# Anderson's bound from overlapping clusters, with boundary terms: 7 electrons in 7 orbitals of CH₂=CHCH₂···H···F with H1 1.21 Å from C2 and 1.33 Å from F

The reacting complex CH₂=CHCH₂···H···F, with H1 1.21 Å from C2 and 1.33 Å from F, in a straight line. Bond lengths in Å: C3–C4 1.32; C3–H7 1.08. We keep 7 electrons in 7 atom-centred combinations of ROHF/6-31G* orbitals of the doublet, and freeze the other 26. They are 1 = s(H1), 2 = sp(C2), 3 = p(F), 4 = sp(C3→H7), 5 = s(H7), 6 = p(C3), 7 = p(C4). Only the Coulomb integrals (pp|qq) and the larger exchange integrals (pq|pq) are kept, and the mean field of the others is included in h. Off-diagonal elements of h that are smaller than 40 millihartree are dropped.

H = Σ h_pq E_pq + ½ Σ (pq|rs) (E_pq E_rs − δ_qr E_ps), where E_pq = a†_p↑ a_q↑ + a†_p↓ a_q↓. It is defined by these rounded integrals, in units of 10 millihartree, with h_pq = h_qp and (pq|rs) = (qp|rs) = (rs|pq). Any others are zero.
h11 = −204, h22 = −216, h33 = −211, h44 = −255, h55 = −202, h66 = −236, h77 = −173, h12 = −37, h13 = 21, h26 = −9, h45 = −42, h67 = −16
(11|11) = 85, (11|22) = 48, (11|33) = 42, (11|44) = 23, (11|55) = 20, (11|66) = 23, (11|77) = 16, (22|22) = 75, (22|33) = 25, (22|44) = 30, (22|55) = 22, (22|66) = 30, (22|77) = 20, (33|33) = 96, (33|44) = 16, (33|55) = 15, (33|66) = 16, (33|77) = 12, (44|44) = 83, (44|55) = 50, (44|66) = 62, (44|77) = 32, (55|55) = 81, (55|66) = 38, (55|77) = 23, (66|66) = 62, (66|77) = 34, (77|77) = 60
(46|46) = 7

Proved bounds are rounded outwards, and the gaps between them come from the printed numbers. Means, estimates and other approximate numbers below are rounded one at a time, so a list of them can miss its exact total in the last digit, and one that shows as zero may just be small. The bounds and gains that are used to compare choices come from unrounded coefficients, so a proof with rounded ones can differ from them. Choices that are combined are tuned again together, so their gains do not simply add.

The aim is to bound the lowest energy E of 7 electrons from below. If H is a sum of terms H_c on small clusters, and each has the lowest level e_c, then every H_c − e_c is a sum of squares, and E ≥ Σ e_c. Let z1 = E_11 − 1 be the excess of electrons in orbital 1, S1 its spin, T12 = E_12 + E_21 a hop and P12 = (E_12² + E_21²)/2 a pair hop, and so on.

## A trial state

For an upper bound use a Gutzwiller state ψ. Start from the determinant with these molecular orbitals, given as unnormalized combinations of orbitals 1 to 7:
two electrons in each of (−41, −48, 50, 0, 0, −5, 0), (0, 0, 0, 25, 22, 0, 0) and (−1, 5, 7, 0, 0, 36, 50)
one up electron in (16, 39, 50, 0, 0, −2, −10)
Expand it in occupations of the original orbitals, and multiply each term by g_p for every doubly occupied p, with g = (0.95, 0.7, 0.45, 0.8, 0.85, 0.9, 0.5).
Summing exactly over its determinants gives ⟨z⟩ ≈ (−0.17, 0.05, 0.12, 0.08, −0.08, −0.03, 0.02) and E ≤ −1064.47.

## Making H short-ranged

Choose a few clusters so that every hop and exchange integral lies in one, preferring those whose couplings are strong and share an orbital: A = {1, 2, 3}, B = {1, 2, 6}, C = {2, 6, 7}, D = {4, 5, 6} and F = {4, 6, 7}. We allow at most five clusters of three orbitals, and stop sooner if an extra one would add little in that respect.
In terms of the z, H has the constant −903.5, the linear terms 10.5 z1 − 3.5 z2 − 37 z3 − 4 z4 + 6.5 z5 − 5.5 z6 − 6 z7, and the repulsion ½ Σ J_pq z_p z_q, with J_pq = (pp|qq) − ½ (pq|pq) for p ≠ q and J_pp = (pp|pp). An exchange integral also contributes (pq|pq)(P_pq − 2 S_p·S_q). The repulsion reaches beyond the clusters, so split it into a part that fits inside them and a long-ranged part W(z) that is a sum of squares when the charges add up to zero. The more is kept inside, the less is lost with W. Tuned numerically for clusters that share each term equally, and rounded, the part inside is
20 z1² + 8.6 z2² + 43.8 z3² + 2.4 z4² + 0.3 z5² + 3.7 z6² + 10 z7² − 0.4 z1 z2 + 20.4 z1 z3 + 0.8 z1 z6 − 0.3 z2 z3 − 7.6 z2 z6 − 9.5 z2 z7 − 26.9 z4 z5 + 12.7 z4 z6 + 1.5 z4 z7 + 1.6 z5 z6 − 11.3 z6 z7
Exact elimination shows that the rest, W, is nonnegative for charges that add up to zero. So W(z − m) ≥ 0 for m = (−0.2, 0.1, 0.1, 0.1, −0.1, 0, 0), which is near ⟨z⟩ and has the same sum as z. Dropping that square leaves W(z) − W(z − m), which has at most a constant and terms that are linear in z. Since Σ z = 0, we can also take a tuned chemical potential μ = −5.1 from every linear term and put it in the constant, which matters because the number of electrons in a cluster is not fixed. Then
H ≥ −903.638 + 13.9 z1 + 1.03 z2 − 32.75 z3 + 1.23 z4 + 10.95 z5 + 1.46 z6 + 0.8 z7 + 20 z1² + 8.6 z2² + 43.8 z3² + 2.4 z4² + 0.3 z5² + 3.7 z6² + 10 z7² − 0.4 z1 z2 + 20.4 z1 z3 + 0.8 z1 z6 − 0.3 z2 z3 − 7.6 z2 z6 − 9.5 z2 z7 − 26.9 z4 z5 + 12.7 z4 z6 + 1.5 z4 z7 + 1.6 z5 z6 − 11.3 z6 z7 − 37 T12 + 21 T13 − 9 T26 − 42 T45 − 14 S4·S6 + 7 P46 − 16 T67

## Equal shares

Divide each term about equally among the clusters that contain it:
HA = 7 z1 + 0.3 z2 − 32.75 z3 + 10 z1² + 2.9 z2² + 43.8 z3² − 0.2 z1 z2 − 18.5 T12 + 20.4 z1 z3 + 21 T13 − 0.3 z2 z3
HB = 6.9 z1 + 0.3 z2 + 0.4 z6 + 10 z1² + 2.9 z2² + 0.9 z6² − 0.2 z1 z2 − 18.5 T12 + 0.8 z1 z6 − 3.8 z2 z6 − 4.5 T26
HC = 0.43 z2 + 0.4 z6 + 0.4 z7 + 2.8 z2² + 0.9 z6² + 5 z7² − 3.8 z2 z6 − 4.5 T26 − 9.5 z2 z7 − 5.7 z6 z7 − 8 T67
HD = 0.6 z4 + 10.95 z5 + 0.4 z6 + 1.2 z4² + 0.3 z5² + 0.9 z6² − 26.9 z4 z5 − 42 T45 + 6.3 z4 z6 − 7 S4·S6 + 3.5 P46 + 1.6 z5 z6
HF = 0.63 z4 + 0.26 z6 + 0.4 z7 + 1.2 z4² + z6² + 5 z7² + 6.4 z4 z6 − 7 S4·S6 + 3.5 P46 + 1.5 z4 z7 − 5.6 z6 z7 − 8 T67

| cluster | lowest level, rounded down, with its three best numbers of electrons |
| --- | --- |
| A | −39.93 with 2 (singlet); −47.67 with 3 (doublet); −47.69 with 4 (singlet) |
| B | −31.91 with 2 (singlet); −32.41 with 3 (doublet); −31.64 with 4 (singlet) |
| C | −12.97 with 2 (singlet); −12.86 with 3 (doublet); −12.13 with 4 (singlet) |
| D | −71.57 with 2 (singlet); −71.52 with 3 (doublet); −69.88 with 4 (singlet) |
| F | −11.65 with 2 (singlet); −11.65 with 3 (doublet); −10.5 with 4 (singlet) |

So E ≥ −903.638 − 47.69 − 32.41 − 12.97 − 71.57 − 11.65 = −1079.928.

## Where the clusters disagree

The bound can be low because we dropped a square, or because the separate ground states of the clusters fail to fit together into one state of all the electrons. To fit, they must at least agree about the orbitals that they share. We compare seven types of operator on those orbitals: charges, squared charges, products of charges, hops, spin couplings, pair hops and hops times charges, by which we mean (z_p + z_q) T_pq. Here are the means in those ground states, for up to three operators of each type, on which they differ most.

| operator | in each cluster | in ψ |
| --- | --- | --- |
| z2 | 0.69 in A, 0.11 in B, −0.63 in C | 0.05 |
| z6 | 0.02 in B, −0.05 in C, −0.99 in D, 0.10 in F | −0.03 |
| z7 | −0.32 in C, 0.03 in F | 0.02 |
| z2² | 0.72 in A, 0.43 in B, 0.64 in C | 0.38 |
| z4² | 0.43 in D, 1.00 in F | 0.41 |
| z6² | 0.05 in B, 0.45 in C, 1.00 in D, 0.81 in F | 0.32 |
| T12 | 1.24 in A, 1.91 in B | 1.72 |
| S1·S2 | −0.14 in A, −0.41 in B | −0.35 |
| P12 | 0.14 in A, 0.39 in B | 0.31 |
| (z1 + z2) T12 | 0.33 in A, −0.02 in B | −0.11 |
| z2 z6 | −0.02 in B, −0.16 in C | −0.01 |
| T26 | 0.43 in B, 1.16 in C | 0.27 |
| S2·S6 | −0.02 in B, −0.12 in C | −0.01 |
| (z2 + z6) T26 | 0.08 in B, −0.55 in C | 0.01 |
| z4 z6 | −0.13 in D, −0.81 in F | 0.00 |
| P46 | −0.07 in D, −0.80 in F | 0.00 |
| z6 z7 | −0.24 in C, 0.00 in F | −0.30 |
| T67 | 1.53 in C, 0.79 in F | 1.83 |
| S6·S7 | −0.29 in C, 0.00 in F | −0.51 |
| P67 | 0.19 in C, 0.00 in F | 0.30 |
| (z6 + z7) T67 | −0.35 in C, 0.11 in F | 0.00 |

Adding x times an operator to one cluster and taking it from another leaves the sum unchanged. To first order it raises the bound by x times the difference of the means, so it should be added where its mean is larger. But that holds only until another level of a cluster becomes its lowest, which can be almost at once, as tuning μ tends to leave two levels nearly tied. So the means are only a guide. Even operators that aren't in H can be moved.

Here is the bound when some types of operator may be moved in the best way, with μ and the split of the repulsion tuned again each time (computed, not proved). With exactly equal shares it is about −1079.66, and all the types together would give about −1069.53. To find which of them matter, add them one at a time, best first. Stop at four, or once all the rest would gain less than 1 millihartree or 8% of the remaining gap to the upper bound. Besides rounding, two things can make a proof fall short of these bounds: its tuning favours small coefficients, and leaves W a safety margin.

Alone: charges, −1076.86; squared charges, −1076.37; products of charges, −1078.12; hops, −1075.04; spin couplings, −1076.65; pair hops, −1077.32; hops times charges, −1079.55. Take the hops.

Adding next: charges, −1074.20; squared charges, −1072.58; products of charges, −1074.32; spin couplings, −1074.31; pair hops, −1074.26; hops times charges, −1074.90. Take the squared charges.

Adding next: charges, −1071.24; products of charges, −1071.73; spin couplings, −1071.60; pair hops, −1072.16; hops times charges, −1072.32. Take the charges.

Adding next: products of charges, −1070.25; spin couplings, −1070.78; pair hops, −1071.01; hops times charges, −1071.18. Take the products of charges.

## A second bound

Tuned again for that choice, and rounded, the part inside is
28.9 z1² + 11.9 z2² + 34.8 z3² + 5.1 z4² + 7.3 z5² + 19.1 z6² + 23.7 z7² + 11.4 z1 z2 + 15.9 z1 z3 + 2.5 z1 z6 − 9.1 z2 z3 − 3.4 z2 z6 − 7.5 z2 z7 − 16.9 z4 z5 + 24 z4 z6 + 2.2 z4 z7 + 11.8 z5 z6 + 16.2 z6 z7
Exact elimination shows that the new W is also nonnegative for charges that add up to zero. With the same m, and μ = −8.6,
H ≥ −903.576 + 20.23 z1 + 7.11 z2 − 27.47 z3 + 5.19 z4 + 14.85 z5 + 4.77 z6 + 4.03 z7 + 28.9 z1² + 11.9 z2² + 34.8 z3² + 5.1 z4² + 7.3 z5² + 19.1 z6² + 23.7 z7² + 11.4 z1 z2 + 15.9 z1 z3 + 2.5 z1 z6 − 9.1 z2 z3 − 3.4 z2 z6 − 7.5 z2 z7 − 16.9 z4 z5 + 24 z4 z6 + 2.2 z4 z7 + 11.8 z5 z6 + 16.2 z6 z7 − 37 T12 + 21 T13 − 9 T26 − 42 T45 − 14 S4·S6 + 7 P46 − 16 T67

Letting the hops, squared charges, charges and products of charges move, and rounding, gives
HA = 19.7 z1 + 7 z2 − 27.47 z3 + 26.3 z1² + 8.3 z2² + 34.8 z3² + 5.7 z1 z2 − 36.7 T12 + 15.9 z1 z3 + 21 T13 − 9.1 z2 z3
HB = 0.53 z1 + 0.6 z2 + 0.2 z6 + 2.6 z1² + 3.4 z2² + 0.1 z6² + 5.7 z1 z2 − 0.3 T12 + 2.5 z1 z6 + 2.6 z2 z6 − 0.3 T26
HC = −0.49 z2 + 4.4 z6 + 3.2 z7 + 0.2 z2² + 17.4 z6² + 19.2 z7² − 6 z2 z6 − 8.7 T26 − 7.5 z2 z7 + 16 z6 z7 − 12.5 T67
HD = 5.3 z4 + 14.85 z5 − 1.1 z6 + 5.5 z4² + 7.3 z5² + 0.7 z6² − 16.9 z4 z5 − 42 T45 + 23.4 z4 z6 − 7 S4·S6 + 3.5 P46 + 11.8 z5 z6
HF = −0.11 z4 + 1.27 z6 + 0.83 z7 − 0.4 z4² + 0.9 z6² + 4.5 z7² + 0.6 z4 z6 − 7 S4·S6 + 3.5 P46 + 2.2 z4 z7 + 0.2 z6 z7 − 3.5 T67

| cluster | lowest level, rounded down, with its three best numbers of electrons |
| --- | --- |
| A | −51.42 with 2 (singlet); −69.84 with 3 (doublet); −69.84 with 4 (singlet) |
| B | −0.61 with 2 (singlet); −0.65 with 3 (doublet); −0.22 with 4 (singlet) |
| C | −19.79 with 2 (singlet); −19.86 with 3 (doublet); −19.88 with 4 (singlet) |
| D | −70.84 with 2 (singlet); −70.91 with 3 (doublet); −70.92 with 4 (singlet) |
| F | −5.56 with 2 (singlet); −5.61 with 3 (doublet); −5.59 with 4 (singlet) |

So E ≥ −903.576 − 69.84 − 0.65 − 19.88 − 70.92 − 5.61 = −1070.476.

The lower bound is at most 6.01 below the upper bound. Evaluating each nonnegative part in ψ shows where that slack lies.

| part | slack |
| --- | --- |
| the dropped square W(z − m) | 2.47 |
| cluster A, above its lowest level | 0.60 |
| cluster B, above its lowest level | 0.58 |
| cluster C, above its lowest level | 1.37 |
| cluster D, above its lowest level | 0.33 |
| cluster F, above its lowest level | 0.65 |
| rounding of the total and of the rows above | 0.01 |

## Result

So, rounding outwards, −1070.48 ≤ E ≤ −1064.47 is proved for this Hamiltonian. The window is 6.01 wide (about 60 millihartree). Diagonalizing in floating point gives E ≈ −1064.95, which isn't part of the proof.

# The same method for 7 electrons in 7 orbitals of CH₂=CHCH₂···H···F with H1 1.49 Å from C2 and 1.05 Å from F

The reacting complex CH₂=CHCH₂···H···F, with H1 1.49 Å from C2 and 1.05 Å from F, in a straight line. Bond lengths in Å: C3–C4 1.32; C3–H7 1.08. We keep 7 electrons in 7 atom-centred combinations of ROHF/6-31G* orbitals of the doublet, and freeze the other 26. They are 1 = s(H1), 2 = sp(F→H1), 3 = sp(C3→H7), 4 = s(H7), 5 = p(C3), 6 = p(C4), 7 = sp(C2). Only the Coulomb integrals (pp|qq) and the larger exchange integrals (pq|pq) are kept, and the mean field of the others is included in h. Off-diagonal elements of h that are smaller than 40 millihartree are dropped.

H = Σ h_pq E_pq + ½ Σ (pq|rs) (E_pq E_rs − δ_qr E_ps), where E_pq = a†_p↑ a_q↑ + a†_p↓ a_q↓. It is defined by these rounded integrals, in units of 10 millihartree, with h_pq = h_qp and (pq|rs) = (qp|rs) = (rs|pq). Any others are zero.
h11 = −207, h22 = −254, h33 = −255, h44 = −202, h55 = −236, h66 = −173, h77 = −206, h12 = −40, h17 = −27, h34 = −42, h56 = −16, h57 = −9
(11|11) = 83, (11|22) = 54, (11|33) = 21, (11|44) = 19, (11|55) = 21, (11|66) = 15, (11|77) = 40, (22|22) = 111, (22|33) = 17, (22|44) = 16, (22|55) = 17, (22|66) = 13, (22|77) = 26, (33|33) = 83, (33|44) = 51, (33|55) = 62, (33|66) = 32, (33|77) = 30, (44|44) = 81, (44|55) = 38, (44|66) = 23, (44|77) = 22, (55|55) = 62, (55|66) = 34, (55|77) = 30, (66|66) = 60, (66|77) = 20, (77|77) = 66
(35|35) = 7

The aim is to bound the lowest energy E of 7 electrons from below.

## A trial state

For an upper bound use a Gutzwiller state ψ. Start from the determinant with these molecular orbitals, given as unnormalized combinations of orbitals 1 to 7:
two electrons in each of (25, 50, 0, 0, −1, −3, 12), (0, 0, 25, 22, 0, 0, 0) and (4, −1, 0, 0, 39, 50, 15)
one up electron in (14, −20, 0, 0, −1, −15, 50)
Expand it in occupations of the original orbitals, and multiply each term by g_p for every doubly occupied p, with g = (1, 0.65, 0.85, 0.85, 0.9, 0.5, 0.7).
Summing exactly over its determinants gives ⟨z⟩ ≈ (−0.35, 0.44, 0.11, −0.11, −0.01, −0.01, −0.06) and E ≤ −1114.59.

## Making H short-ranged

Choose a few clusters so that every hop and exchange integral lies in one, preferring those whose couplings are strong and share an orbital: A = {1, 2, 7}, B = {1, 5, 7}, C = {3, 4, 5} and D = {5, 6, 7}. We allow at most five clusters of three orbitals, and stop sooner if an extra one would add little in that respect.
In terms of the z, H has the constant −935.5, the linear terms 4.5 z1 − 55.5 z2 − 4 z3 + 7.5 z4 − 6.5 z5 − 6 z6 − 5 z7, and the repulsion ½ Σ J_pq z_p z_q, with J_pq = (pp|qq) − ½ (pq|pq) for p ≠ q and J_pp = (pp|pp). An exchange integral also contributes (pq|pq)(P_pq − 2 S_p·S_q). The repulsion reaches beyond the clusters, so split it into a part that fits inside them and a long-ranged part W(z) that is a sum of squares when the charges add up to zero. Tuned numerically for clusters that share each term equally, and rounded, the part inside is
7.1 z1² + 27.5 z2² + 11.1 z3² + 21.4 z4² + 9.1 z5² + 16.3 z6² + 17.2 z7² − 7.5 z1 z2 + 1.4 z1 z5 − 0.6 z1 z7 − 8.2 z2 z7 + 3.1 z3 z4 + 16.5 z3 z5 + 6.6 z4 z5 − 1.1 z5 z6 + 2.8 z5 z7 + 0.4 z6 z7
Exact elimination shows that the rest, W, is nonnegative for charges that add up to zero. So W(z − m) ≥ 0 for m = (−0.3, 0.4, 0.1, −0.1, 0, 0, −0.1), which is near ⟨z⟩ and has the same sum as z. Dropping that square leaves W(z) − W(z − m), which has at most a constant and terms that are linear in z. Since Σ z = 0, we can also take a tuned chemical potential μ = −12.3 from every linear term and put it in the constant, which matters because the number of electrons in a cluster is not fixed. Then
H ≥ −935.62 + 16.9 z1 − 42.57 z2 + 7.09 z3 + 19.27 z4 + 5.06 z5 + 5.94 z6 + 6.44 z7 + 7.1 z1² + 27.5 z2² + 11.1 z3² + 21.4 z4² + 9.1 z5² + 16.3 z6² + 17.2 z7² − 7.5 z1 z2 + 1.4 z1 z5 − 0.6 z1 z7 − 8.2 z2 z7 + 3.1 z3 z4 + 16.5 z3 z5 + 6.6 z4 z5 − 1.1 z5 z6 + 2.8 z5 z7 + 0.4 z6 z7 − 40 T12 − 27 T17 − 42 T34 − 14 S3·S5 + 7 P35 − 16 T56 − 9 T57

## Equal shares

Divide each term about equally among the clusters that contain it:
HA = 8.4 z1 − 42.57 z2 + 2.1 z7 + 3.5 z1² + 27.5 z2² + 5.7 z7² − 7.5 z1 z2 − 40 T12 − 0.3 z1 z7 − 13.5 T17 − 8.2 z2 z7
HB = 8.5 z1 + 1.7 z5 + 2.1 z7 + 3.6 z1² + 3 z5² + 5.7 z7² + 1.4 z1 z5 − 0.3 z1 z7 − 13.5 T17 + 1.4 z5 z7 − 4.5 T57
HC = 7.09 z3 + 19.27 z4 + 1.7 z5 + 11.1 z3² + 21.4 z4² + 3 z5² + 3.1 z3 z4 − 42 T34 + 16.5 z3 z5 − 14 S3·S5 + 7 P35 + 6.6 z4 z5
HD = 1.66 z5 + 5.94 z6 + 2.24 z7 + 3.1 z5² + 16.3 z6² + 5.8 z7² − 1.1 z5 z6 − 16 T56 + 1.4 z5 z7 − 4.5 T57 + 0.4 z6 z7

| cluster | lowest level, rounded down, with its three best numbers of electrons |
| --- | --- |
| A | −69.12 with 2 (singlet); −76.94 with 3 (doublet); −77 with 4 (singlet) |
| B | −24.59 with 2 (singlet); −24.55 with 3 (doublet); −19.57 with 4 (singlet) |
| C | −71.54 with 2 (singlet); −71.47 with 3 (doublet); −65.99 with 4 (singlet) |
| D | −22.05 with 2 (singlet); −24.53 with 3 (doublet); −17.01 with 4 (singlet) |

So E ≥ −935.62 − 77 − 24.59 − 71.54 − 24.53 = −1133.28.

## Where the clusters disagree

The bound can be low because we dropped a square, or because the separate ground states of the clusters fail to fit together into one state of all the electrons. Here are the means in those ground states, for up to three operators of each type, on which they differ most.

| operator | in each cluster | in ψ |
| --- | --- | --- |
| z1 | −0.28 in A, −0.34 in B | −0.35 |
| z5 | −0.74 in B, −0.99 in C, 0.06 in D | −0.01 |
| z7 | 0.75 in A, 0.08 in B, 0.01 in D | −0.06 |
| z5² | 0.76 in B, 1.00 in C, 0.37 in D | 0.33 |
| z7² | 0.77 in A, 0.44 in B, 0.05 in D | 0.19 |
| z1 z7 | −0.37 in A, −0.33 in B | −0.08 |
| T17 | 1.12 in A, 1.67 in B | 0.85 |
| S1·S7 | −0.12 in A, −0.31 in B | −0.08 |
| P17 | 0.12 in A, 0.29 in B | 0.08 |
| (z1 + z7) T17 | 0.31 in A, −0.23 in B | −0.29 |
| z5 z7 | −0.18 in B, −0.03 in D | −0.03 |
| T57 | 1.05 in B, 0.47 in D | 0.46 |
| S5·S7 | −0.12 in B, −0.04 in D | −0.03 |
| P57 | 0.10 in B, 0.03 in D | 0.03 |
| (z5 + z7) T57 | −0.37 in B, 0.03 in D | −0.01 |

Here is the bound when some types of operator may be moved in the best way, with μ and the split of the repulsion tuned again each time (computed, not proved). With exactly equal shares it is about −1132.97, and all the types together would give about −1118.40.

Alone: charges, −1130.81; squared charges, −1129.16; products of charges, −1130.42; hops, −1123.75; spin couplings, −1127.64; pair hops, −1130.29; hops times charges, −1132.78. Take the hops.

Adding next: charges, −1122.55; squared charges, −1120.80; products of charges, −1123.60; spin couplings, −1122.82; pair hops, −1123.32; hops times charges, −1123.71. Take the squared charges.

Adding next: charges, −1118.70; products of charges, −1120.09; spin couplings, −1120.55; pair hops, −1120.57; hops times charges, −1120.39. Take the charges.

## A second bound

Tuned again for that choice, and rounded, the part inside is
22.1 z1² + 35.3 z2² + 5.8 z3² + 14.5 z4² + 21.7 z5² + 24.7 z6² + 11.9 z7² + 14.6 z1 z2 + 2 z1 z5 + 4 z1 z7 − 9.3 z2 z7 − 8.6 z3 z4 + 23.3 z3 z5 + 12.1 z4 z5 + 19.6 z5 z6 + 4 z5 z7 − 1.4 z6 z7
Exact elimination shows that the new W is also nonnegative for charges that add up to zero. With the same m, and μ = −11.9,
H ≥ −935.55 + 17.12 z1 − 42.69 z2 + 6.58 z3 + 18.66 z4 + 4.83 z5 + 5.36 z6 + 6.8 z7 + 22.1 z1² + 35.3 z2² + 5.8 z3² + 14.5 z4² + 21.7 z5² + 24.7 z6² + 11.9 z7² + 14.6 z1 z2 + 2 z1 z5 + 4 z1 z7 − 9.3 z2 z7 − 8.6 z3 z4 + 23.3 z3 z5 + 12.1 z4 z5 + 19.6 z5 z6 + 4 z5 z7 − 1.4 z6 z7 − 40 T12 − 27 T17 − 42 T34 − 14 S3·S5 + 7 P35 − 16 T56 − 9 T57

Letting the hops, squared charges and charges move, and rounding, gives
HA = 16.1 z1 − 42.69 z2 + 5.8 z7 + 21.1 z1² + 35.3 z2² + 10.8 z7² + 14.6 z1 z2 − 40 T12 + 2 z1 z7 − 27 T17 − 9.3 z2 z7
HB = 1.02 z1 + z5 + z7 + z1² + z5² + z7² + 2 z1 z5 + 2 z1 z7 + 2 z5 z7
HC = 6.58 z3 + 18.66 z4 − 1.4 z5 + 5.8 z3² + 14.5 z4² + 0.7 z5² − 8.6 z3 z4 − 42 T34 + 23.3 z3 z5 − 14 S3·S5 + 7 P35 + 12.1 z4 z5
HD = 5.23 z5 + 5.36 z6 + 20 z5² + 24.7 z6² + 0.1 z7² + 19.6 z5 z6 − 16 T56 + 2 z5 z7 − 9 T57 − 1.4 z6 z7

| cluster | lowest level, rounded down, with its three best numbers of electrons |
| --- | --- |
| A | −73.49 with 2 (singlet); −86.32 with 3 (doublet); −86.31 with 4 (singlet) |
| B | −0.02 with 2 (singlet); −0.02 with 3 (doublet); 1.98 with 4 (singlet) |
| C | −71.65 with 2 (singlet); −71.67 with 3 (doublet); −71.63 with 4 (singlet) |
| D | −25.24 with 2 (singlet); −25.28 with 3 (doublet); −24.25 with 4 (singlet) |

So E ≥ −935.55 − 86.32 − 0.02 − 71.67 − 25.28 = −1118.84.

The lower bound is at most 4.25 below the upper bound.

| part | slack |
| --- | --- |
| the dropped square W(z − m) | 2.04 |
| cluster A, above its lowest level | 0.45 |
| cluster B, above its lowest level | 0.40 |
| cluster C, above its lowest level | 0.52 |
| cluster D, above its lowest level | 0.83 |
| rounding of the total and of the rows above | 0.01 |

## Result

So −1118.84 ≤ E ≤ −1114.59 is proved for this Hamiltonian. The window is 4.25 wide (about 43 millihartree). Diagonalizing in floating point gives E ≈ −1115.17, which isn't part of the proof.

# The same method for 7 electrons in 7 orbitals of CH₂=CHCH₂···H···F with H1 1.79 Å from C2 and 0.97 Å from F

The reacting complex CH₂=CHCH₂···H···F, with H1 1.79 Å from C2 and 0.97 Å from F, in a straight line. Bond lengths in Å: C3–C4 1.32; C3–H7 1.08. We keep 7 electrons in 7 atom-centred combinations of ROHF/6-31G* orbitals of the doublet, and freeze the other 26. They are 1 = s(H1), 2 = sp(F→H1), 3 = sp(C3→H7), 4 = s(H7), 5 = p(C3), 6 = p(C4), 7 = sp(C2). Only the Coulomb integrals (pp|qq) and the larger exchange integrals (pq|pq) are kept, and the mean field of the others is included in h. Off-diagonal elements of h that are smaller than 40 millihartree are dropped.

H = Σ h_pq E_pq + ½ Σ (pq|rs) (E_pq E_rs − δ_qr E_ps), where E_pq = a†_p↑ a_q↑ + a†_p↓ a_q↓. It is defined by these rounded integrals, in units of 10 millihartree, with h_pq = h_qp and (pq|rs) = (qp|rs) = (rs|pq). Any others are zero.
h11 = −202, h22 = −261, h33 = −253, h44 = −201, h55 = −233, h66 = −172, h77 = −200, h12 = −46, h17 = −19, h27 = 4, h34 = −42, h56 = −16, h57 = −9
(11|11) = 80, (11|22) = 56, (11|33) = 20, (11|44) = 18, (11|55) = 20, (11|66) = 14, (11|77) = 35, (22|22) = 116, (22|33) = 16, (22|44) = 15, (22|55) = 16, (22|66) = 12, (22|77) = 24, (33|33) = 83, (33|44) = 51, (33|55) = 62, (33|66) = 32, (33|77) = 29, (44|44) = 81, (44|55) = 38, (44|66) = 23, (44|77) = 22, (55|55) = 62, (55|66) = 34, (55|77) = 30, (66|66) = 60, (66|77) = 20, (77|77) = 63
(35|35) = 7

The aim is to bound the lowest energy E of 7 electrons from below.

## A trial state

For an upper bound use a Gutzwiller state ψ. Start from the determinant with these molecular orbitals, given as unnormalized combinations of orbitals 1 to 7:
two electrons in each of (25, 50, 0, 0, −1, −1, 5), (0, 0, 25, 22, 0, 0, 0) and (3, −1, 0, 0, 37, 50, 16)
one up electron in (11, −10, 0, 0, −1, −16, 50)
Expand it in occupations of the original orbitals, and multiply each term by g_p for every doubly occupied p, with g = (1, 0.7, 0.85, 0.85, 0.9, 0.5, 0.7).
Summing exactly over its determinants gives ⟨z⟩ ≈ (−0.38, 0.44, 0.11, −0.11, −0.05, 0.02, −0.03) and E ≤ −1125.10.

## Making H short-ranged

Choose a few clusters so that every hop and exchange integral lies in one, preferring those whose couplings are strong and share an orbital: A = {1, 2, 7}, B = {1, 5, 7}, C = {3, 4, 5} and D = {5, 6, 7}. We allow at most five clusters of three orbitals, and stop sooner if an extra one would add little in that respect.
In terms of the z, H has the constant −938.5, the linear terms z1 − 64 z2 − 5 z3 + 6.5 z4 − 5.5 z5 − 7 z6 − 8.5 z7, and the repulsion ½ Σ J_pq z_p z_q, with J_pq = (pp|qq) − ½ (pq|pq) for p ≠ q and J_pp = (pp|pp). An exchange integral also contributes (pq|pq)(P_pq − 2 S_p·S_q). The repulsion reaches beyond the clusters, so split it into a part that fits inside them and a long-ranged part W(z) that is a sum of squares when the charges add up to zero. Tuned numerically for clusters that share each term equally, and rounded, the part inside is
9.3 z1² + 28.5 z2² + 10.1 z3² + 20 z4² + 9.5 z5² + 17.6 z6² + 19.6 z7² − 3.6 z1 z2 + 1.5 z1 z5 + 2.5 z1 z7 − 5.7 z2 z7 + 15.8 z3 z5 + 5.3 z4 z5 + 0.4 z5 z6 + 4.3 z5 z7 + 1.8 z6 z7
Exact elimination shows that the rest, W, is nonnegative for charges that add up to zero. So W(z − m) ≥ 0 for m = (−0.4, 0.4, 0.1, −0.1, 0, 0, 0), which is near ⟨z⟩ and has the same sum as z. Dropping that square leaves W(z) − W(z − m), which has at most a constant and terms that are linear in z. Since Σ z = 0, we can also take a tuned chemical potential μ = −10.8 from every linear term and put it in the constant, which matters because the number of electrons in a cluster is not fixed. Then
H ≥ −938.565 + 11.28 z1 − 53.34 z2 + 5.38 z3 + 17.1 z4 + 5.3 z5 + 3.9 z6 + 1.88 z7 + 9.3 z1² + 28.5 z2² + 10.1 z3² + 20 z4² + 9.5 z5² + 17.6 z6² + 19.6 z7² − 3.6 z1 z2 + 1.5 z1 z5 + 2.5 z1 z7 − 5.7 z2 z7 + 15.8 z3 z5 + 5.3 z4 z5 + 0.4 z5 z6 + 4.3 z5 z7 + 1.8 z6 z7 − 46 T12 − 19 T17 + 4 T27 − 42 T34 − 14 S3·S5 + 7 P35 − 16 T56 − 9 T57

## Equal shares

Divide each term about equally among the clusters that contain it:
HA = 5.6 z1 − 53.34 z2 + 0.6 z7 + 4.7 z1² + 28.5 z2² + 6.5 z7² − 3.6 z1 z2 − 46 T12 + 1.3 z1 z7 − 9.5 T17 − 5.7 z2 z7 + 4 T27
HB = 5.68 z1 + 1.8 z5 + 0.6 z7 + 4.6 z1² + 3.2 z5² + 6.5 z7² + 1.5 z1 z5 + 1.2 z1 z7 − 9.5 T17 + 2.1 z5 z7 − 4.5 T57
HC = 5.38 z3 + 17.1 z4 + 1.8 z5 + 10.1 z3² + 20 z4² + 3.2 z5² − 42 T34 + 15.8 z3 z5 − 14 S3·S5 + 7 P35 + 5.3 z4 z5
HD = 1.7 z5 + 3.9 z6 + 0.68 z7 + 3.1 z5² + 17.6 z6² + 6.6 z7² + 0.4 z5 z6 − 16 T56 + 2.2 z5 z7 − 4.5 T57 + 1.8 z6 z7

| cluster | lowest level, rounded down, with its three best numbers of electrons |
| --- | --- |
| A | −79.24 with 2 (singlet); −90.12 with 3 (doublet); −90.2 with 4 (singlet) |
| B | −16.81 with 2 (singlet); −16.79 with 3 (doublet); −11.75 with 4 (singlet) |
| C | −71.15 with 2 (singlet); −71.13 with 3 (doublet); −65.4 with 4 (singlet) |
| D | −19.74 with 2 (singlet); −24.48 with 3 (doublet); −17.75 with 4 (singlet) |

So E ≥ −938.565 − 90.2 − 16.81 − 71.15 − 24.48 = −1141.205.

## Where the clusters disagree

The bound can be low because we dropped a square, or because the separate ground states of the clusters fail to fit together into one state of all the electrons. Here are the means in those ground states, for up to three operators of each type, on which they differ most.

| operator | in each cluster | in ψ |
| --- | --- | --- |
| z1 | −0.32 in A, −0.39 in B | −0.38 |
| z5 | −0.69 in B, −0.99 in C, 0.03 in D | −0.05 |
| z7 | 0.82 in A, 0.08 in B, 0.01 in D | −0.03 |
| z5² | 0.72 in B, 1.00 in C, 0.37 in D | 0.33 |
| z7² | 0.83 in A, 0.42 in B, 0.05 in D | 0.12 |
| z1 z7 | −0.38 in A, −0.30 in B | −0.04 |
| T17 | 0.98 in A, 1.60 in B | 0.53 |
| S1·S7 | −0.09 in A, −0.30 in B | −0.03 |
| P17 | 0.09 in A, 0.25 in B | 0.02 |
| (z1 + z7) T17 | 0.28 in A, −0.26 in B | −0.23 |
| z5 z7 | −0.20 in B, −0.03 in D | −0.04 |
| T57 | 1.13 in B, 0.47 in D | 0.51 |
| S5·S7 | −0.14 in B, −0.04 in D | −0.04 |
| P57 | 0.11 in B, 0.03 in D | 0.04 |
| (z5 + z7) T57 | −0.38 in B, 0.03 in D | 0.00 |

Here is the bound when some types of operator may be moved in the best way, with μ and the split of the repulsion tuned again each time (computed, not proved). With exactly equal shares it is about −1141.01, and all the types together would give about −1128.09.

Alone: charges, −1138.87; squared charges, −1137.32; products of charges, −1138.89; hops, −1133.25; spin couplings, −1136.09; pair hops, −1138.99; hops times charges, −1140.76. Take the hops.

Adding next: charges, −1131.59; squared charges, −1130.08; products of charges, −1133.17; spin couplings, −1132.58; pair hops, −1133.04; hops times charges, −1133.15. Take the squared charges.

Adding next: charges, −1128.18; products of charges, −1129.55; spin couplings, −1129.97; pair hops, −1129.86; hops times charges, −1129.92. Take the charges.

## A second bound

Tuned again for that choice, and rounded, the part inside is
22 z1² + 38.6 z2² + 9.1 z3² + 17.8 z4² + 19.1 z5² + 23 z6² + 13.4 z7² + 18.9 z1 z2 + 1.9 z1 z5 + 3.8 z1 z7 − 6.8 z2 z7 − 2.6 z3 z4 + 21.9 z3 z5 + 10.8 z4 z5 + 15.3 z5 z6 + 3.8 z5 z7 − 1.3 z6 z7
Exact elimination shows that the new W is also nonnegative for charges that add up to zero. With the same m, and μ = −18.9,
H ≥ −938.523 + 20.54 z1 − 44.32 z2 + 13.42 z3 + 25.02 z4 + 13.5 z5 + 12 z6 + 10.94 z7 + 22 z1² + 38.6 z2² + 9.1 z3² + 17.8 z4² + 19.1 z5² + 23 z6² + 13.4 z7² + 18.9 z1 z2 + 1.9 z1 z5 + 3.8 z1 z7 − 6.8 z2 z7 − 2.6 z3 z4 + 21.9 z3 z5 + 10.8 z4 z5 + 15.3 z5 z6 + 3.8 z5 z7 − 1.3 z6 z7 − 46 T12 − 19 T17 + 4 T27 − 42 T34 − 14 S3·S5 + 7 P35 − 16 T56 − 9 T57

Letting the hops, squared charges and charges move, and rounding, gives
HA = 19.6 z1 − 44.32 z2 + 5.3 z7 + 21.1 z1² + 38.6 z2² + 4.9 z7² + 18.9 z1 z2 − 46 T12 + 1.9 z1 z7 − 19 T17 − 6.8 z2 z7 + 4 T27
HB = 0.94 z1 + 0.9 z5 + 0.9 z7 + 0.9 z1² + 0.9 z5² + z7² + 1.9 z1 z5 + 1.9 z1 z7 + 1.9 z5 z7
HC = 13.42 z3 + 25.02 z4 − 1.3 z5 + 9.1 z3² + 17.8 z4² + 0.6 z5² − 2.6 z3 z4 − 42 T34 + 21.9 z3 z5 − 14 S3·S5 + 7 P35 + 10.8 z4 z5
HD = 13.9 z5 + 12 z6 + 4.74 z7 + 17.6 z5² + 23 z6² + 7.5 z7² + 15.3 z5 z6 − 16 T56 + 1.9 z5 z7 − 9 T57 − 1.3 z6 z7

| cluster | lowest level, rounded down, with its three best numbers of electrons |
| --- | --- |
| A | −86.28 with 2 (singlet); −93.62 with 3 (doublet); −93.6 with 4 (singlet) |
| B | −0.04 with 2 (singlet); −0.14 with 3 (doublet); 1.76 with 4 (singlet) |
| C | −71.41 with 2 (singlet); −71.37 with 3 (doublet); −71.34 with 4 (singlet) |
| D | −24.8 with 2 (singlet); −24.78 with 3 (doublet); −12.72 with 4 (singlet) |

So E ≥ −938.523 − 93.62 − 0.14 − 71.41 − 24.8 = −1128.493.

The lower bound is at most 3.40 below the upper bound.

| part | slack |
| --- | --- |
| the dropped square W(z − m) | 1.49 |
| cluster A, above its lowest level | 0.27 |
| cluster B, above its lowest level | 0.50 |
| cluster C, above its lowest level | 0.54 |
| cluster D, above its lowest level | 0.58 |
| rounding of the total and of the rows above | 0.02 |

## Result

So, rounding outwards, −1128.50 ≤ E ≤ −1125.10 is proved for this Hamiltonian. The window is 3.40 wide (about 34 millihartree). Diagonalizing in floating point gives E ≈ −1125.65, which isn't part of the proof.